Two unequal rooms joined by two doors

The hard box 0 < x < 19, 0 < y < 11 has a thin hard wall at x = 13, open for 0 < y < 3 and 7 < y < 11. Bound the lowest levels of the continuum −∇².

Bounds, including those on the lowest level's shift, are rounded outwards (lower ones down, upper ones up). Gaps, percentages and the shift come from the printed numbers.

Without the wall, the first levels are 482π²/43681 = 0.1089 and 845π²/43681 = 0.1909. With the doors shut, the first is 290π²/20449 = 0.139967. At energy E, the mode sin qy with q = mπ/11 has κ = √(q² − E), and with unit value at the wall and zero at both ends, its slope drops there by D = κ(coth 13κ + coth 6κ).

Weinstein's method lowers the levels by relaxing ψ = 0 on the wall to the single condition ∫gψ dy = 0. Take g = 7 on (3, 3.25), 4 on (3.25, 6.75) and 12 on (6.75, 7), so that G = ∫g sin qy dy = [7 cos(3q) − 3 cos(13q/4) + 8 cos(27q/4) − 12 cos(7q)]/q. At E = 0.137:

m | κ | D | G | G²/D ≤
1 | 0.235442i | −2.868 | 17.421 | −105.8
2 | 0.43505 | 0.8748 | 2.908 | 9.7
3 | 0.7727 | 1.546 | −8.836 | 50.6
4 | 1.081 | 2.162 | −1.179 | 0.7
5 | 1.379 | 2.758 | −0.291 | 0.1
6 | 1.673 | 3.346 | −2.993 | 2.7
7 | 1.9646 | 3.929 | 3.437 | 3.1
8 | 2.2546 | 4.509 | 3.712 | 3.1
9 | 2.5436 | 5.087 | −1.888 | 0.8
10 | 2.832 | 5.664 | 0.237 | 0.1

The later terms add at most 9.8, for a total of at most −25.1. A negative total means that the constraint removes the one level below E, so λ₁ ≥ 0.137. From above, let ψ solve −∇²ψ = Eψ in each room. Across the doors it is piecewise linear, with 0 at the ends and 3 at 1.5, 3 at 2.5, 5 at 7.5 and 6 at 9. Its transform is F = [2 sin(3q/2) + 6 sin(5q/2) − 6 sin(3q) − 10 sin(7q) + 28/3 sin(15q/2) + 11/3 sin(9q)]/q². At E = 0.138:

m | κ | D | F | F²D ≤
1 | 0.23755635i | −4.4129 | 11.8090 | −615.3
2 | 0.4339 | 0.8726 | −8.448 | 62.3
3 | 0.7721 | 1.5443 | 15.6621 | 378.9
4 | 1.0803 | 2.161 | −0.196 | 0.1
5 | 1.379 | 2.758 | 1.046 | 3.1
6 | 1.673 | 3.346 | 3.457 | 40.0
7 | 1.9644 | 3.929 | −2.587 | 26.3
8 | 2.2544 | 4.509 | −1.885 | 16.1
9 | 2.5434 | 5.087 | 0.258 | 0.4
10 | 2.8317 | 5.663 | −0.477 | 1.3

The later terms add at most 73.2, for a total of at most −13.6. This has the sign of ∫|∇ψ|² − Eψ², so λ₁ ≤ 0.138. With several functions of each kind the sums become matrices, whose negative eigenvalues count the levels. The first row below starts afresh, with a constant g on each piece of wall and a single hat function in each door, and later rows subdivide these, most finely near the wall's tips.

functions g, ψ | λ₁ | λ₂ | λ₃ | λ₄ | λ₁'s gap/shift | time
1, 2 | 0.1373 to 0.1386 | 0.290 to 0.306 | 0.3331 to 0.3417 | 0.362 to 0.380 | 59% | 90 ms
6, 6 | 0.13770 to 0.13789 | 0.2979 to 0.2998 | 0.3371 to 0.3380 | 0.3776 to 0.3784 | 8.7% | 0.2 s
12, 14 | 0.137758 to 0.137799 | 0.2984 to 0.2989 | 0.3373 to 0.3376 | 0.3779 to 0.3781 | 1.9% | 0.3 s
22, 29 | 0.1377739 to 0.1377783 | 0.2985 to 0.2987 | 0.3374 to 0.3375 | 0.3779 to 0.3780 | 0.20% | 0.4 s

The shift of λ₁ from the shut room is 0.002188 to 0.002194, and the table divides by the first. That is 7.0% of what removing the wall would give, with 64% of it open.